19 electrons in a two-dimensional parabolic dot

N = 19 electrons have H = Σ½(pᵢ² + rᵢ²) + ΣV(rᵢⱼ) on ℝ², in oscillator units, with V = 2/r for each of 171 pair distances r. The ratio of the oscillator length to the effective Bohr radius is thus 2. E is the ground-state energy.

Bounds are rounded outwards (lower ones down, upper ones up). Gaps come from the printed numbers.

Filling shells gives 2 × 1 + 4 × 2 + 6 × 3 + 7 × 4 = 56 for V = 0, of which 55 is internal. Keeping fractions x of the internal kinetic energy and y of the trap leaves 55√(xy).

Tangent: convexity in r² gives 1/r ≥ 3/(2 × 3.65) − r²/(2 × 3.65³). Over 171 pairs that uses 19 × 2/3.65³ = 0.78146 of the trap, so E ≥ 1 + 55√0.21854 + 513/3.65, at least 167.25.

Pairs: give them 0.4 of the kinetic energy and 0.88 of the trap, as 0.8p²/19 + 0.88r²/38 + 2/r each. Its levels are certified to be at least 0.9089 if even and 0.9125 if odd, and the Young diagram [2⁹,1] allows the most even pairs, (171 − 72)/2 = 49.5. So E ≥ 1 + 55√(0.6 × 0.12) + 49.5 × 0.9089 + 121.5 × 0.9125 ≥ 171.61. Giving them everything, as Hall and Post do, yields 170.25.

Onsager: centre a countercharge 19 on the centre of mass, ρ = 0, with surface density ∝ √(4.8² − ρ²). In the plane its potential is at least 14.25π(1 − ρ²/46.08)/4.8, and its self-energy is 108.3π/4.8. Spreading each electron on a sphere of radius 4.8/√57 costs at most √57/4.8. As field energy is positive, ΣV + 0.80960 × ½Σρᵢ² ≥ 2 × (106.323 − 29.885) up to rounding, so E ≥ 1 + 55√0.19040 + 152.876, at least 177.87.

From above, average the C(8, 7) determinants of least quanta at internal frequency Ω. By relative quanta q, with 1/r in units of √(πΩ/2):
q | pairs | ⟨1/r⟩ | product
0 | 1207/64 | 1 | 18.8594
1 | 1023/16 | 1/2 | 31.9688
2 | 1251/64 | 1/2 | 9.7734
3 | 87/2 | 3/8 | 16.3125
4 | 605/64 | 3/8 | 3.5449
5 | 225/16 | 5/16 | 4.3945
6 | 105/64 | 5/16 | 0.5127
The sum is 85.3662, so the energy is 1 + 27.5(Ω + 1/Ω) + 213.9813√Ω, and Ω = 0.37 gives E ≤ 215.66.

Relative to the shift 215.66 − 56, the gaps are 30% for the tangent, 28% for pairs and 24% for Onsager, so 177.87 ≤ E ≤ 215.66.

For other N:
N | free | tangent point | tangent bound | radius | Onsager | Ω | upper
9 | 19 | 2.9 | 47.45 | 3.95 | 45.35 | 0.43 | 60.06
18 | 52 | 3.6 | 152.87 | 4.75 | 161.45 | 0.37 | 196.85
20 | 60 | 3.7 | 182.11 | 4.85 | 194.90 | 0.36 | 235.13
38 | 158 | 4.5 | 533.62 | 5.9 | 611.65 | 0.33 | 700.06